Quantum free energy of a quartic double well at T = 1/3

With ħ and Boltzmann's constant 1, H = p²/2 + V on the whole line, and V = (1/4)x⁴ − (1/2)x². Bound F = −T ln Z, where Z = tr e^(−H/T).

Bounds are rounded outwards (lower ones down, upper ones up), and the gaps between them come from the printed numbers, unless stated otherwise.

Take a Gaussian state centred at 0 with variances 3/5 in x and 1/2 in p. By Wick, ⟨x⁴⟩ = 27/25 and ⟨x²⟩ = 3/5, so ⟨H⟩ = 1/4 + 27/100 − 3/10 = 11/50. The variances' product is (n + ½)² = 3/10, and that Bose occupation n gives the entropy S = (n + 1)ln(n + 1) − n ln n ≈ 0.1940. Any state has ⟨H⟩ − TS ≥ F (Gibbs–Bogoliubov), so F ≤ 0.1554.

Oscillator states |n⟩ of frequency 8/9 have ⟨H⟩ ≈ 0.47461n² + 0.35655n + 0.17828, whose lowest values are 0.178, 1.009, 2.790, 5.519, 9.198. By Peierls's inequality their Boltzmann factors sum to at most Z, so all those with n ≤ 39 together give F ≤ 0.1517.

From below, V = (1/6)x² − 4/9 + P with P = (1/4)(x² − 4/3)² ≥ 0. Dropping P lowers every level, and leaves a harmonic well with floor −4/9 and ω² = 1/3. The floor plus T ln(2 sinh(ω/2T)), about −0.44444 + 0.22377, gives F ≥ −0.2207.

Golden–Thompson, tr e^(A+B) ≤ tr e^A e^B, puts F above its classical value: Z ≤ √(T/2π) ∫e^(−V/T). The first factor is 0.23033, and interval arithmetic puts the integral at most 4.675, so F ≥ −0.0247. Keeping ω²x²/2 with the kinetic energy, for ω = 2/3, Mehler's kernel gives Z ≤ √(ω/(2π sinh(ω/T))) ∫exp((κx² − V)/T) with κ = ω²/2 − Tω tanh(ω/2T) ≈ 0.05298. The first factor is 0.17104, and with κ unrounded the integral is at most 5.3813, so F ≥ 0.0276.

Jensen's inequality for paths about their centroid (Feynman–Hibbs) smears V with variance 1/(12T) = 1/4 into (1/4)x⁴ − (1/8)x² − 5/64. The same formula then bounds Z from below, with an integral of at least 2.890, so F ≤ 0.1357. Binding paths to their centroid with frequency ω = 1 (Feynman–Kleinert) cuts the variance to v = (T/ω²)(u coth u − 1) ≈ 0.21906, where u = ω/2T, and adds T ln(sinh u/u) − ω²v/2 ≈ 0.00724. The potential is then about 0.25x⁴ − 0.1714x² − 0.06630. Unrounded, it gives an integral of at least 2.98398, so F ≤ 0.1250.

Another split, picked for its gap in a larger basis, is V = (5/4)x² − 49/16 + P with P = (1/4)(x² − 7/2)². Now keep P, and let Π project on the harmonic well's lowest states. The levels of ΠHΠ bound F from above. Replacing P by the smaller PΠ(ΠPΠ)⁻¹ΠP (Bazley–Fox) bounds it from below, and changes only finitely many harmonic levels, so the rest sum exactly. Gaps are relative to the estimated mean energy above V's minimum, Δ ≈ 0.476.
states | F ≥ | F ≤ | gap/Δ | time
2 | −0.043 | 0.282 | 68% | <0.01 s
4 | 0.1097 | 0.1144 | 0.99% | <0.01 s
6 | 0.1100 | 0.1127 | 0.57% | <0.01 s
8 | 0.110552 | 0.110644 | 0.019% | <0.01 s
12 | 0.1105733 | 0.1105784 | 0.0011% | <0.01 s
16 | 0.1105743 | 0.1105746 | 6.3×10⁻⁵% | <0.01 s
With 8 states the first levels lie in [0.1472, 0.1473], [0.8721, 0.8726], [2.127, 2.131], [3.590, 3.594], [5.21, 5.38]. With the first split, 12 states would leave an unrounded gap of 0.71% of Δ.

These are the bounds on F over a range of temperatures, with each simple method's parameters chosen anew.
T | harmonic: F ≥ | classical: F ≥ | Mehler: F ≥ | 16 states | Gaussian: F ≤ | Peierls: F ≤ | Hibbs: F ≤ | Kleinert: F ≤
4/3 | −1.328 | −0.789 | −0.753 | [−0.717, −0.716] | −0.580 | −0.635 | −0.714 | −0.715
2/3 | −0.493 | −0.176 | −0.133 | [−0.075, −0.074] | 0.005 | −0.017 | −0.066 | −0.069
1/3 | −0.221 | −0.025 | 0.027 | [0.110, 0.111] | 0.156 | 0.152 | 0.136 | 0.125
1/6 | −0.150 | −0.030 | 0.026 | [0.145, 0.146] | 0.179 | 0.177 | 0.214 | 0.171
1/12 | −0.137 | −0.080 | −0.015 | [0.147, 0.148] | 0.179 | 0.178 | 0.488 | 0.177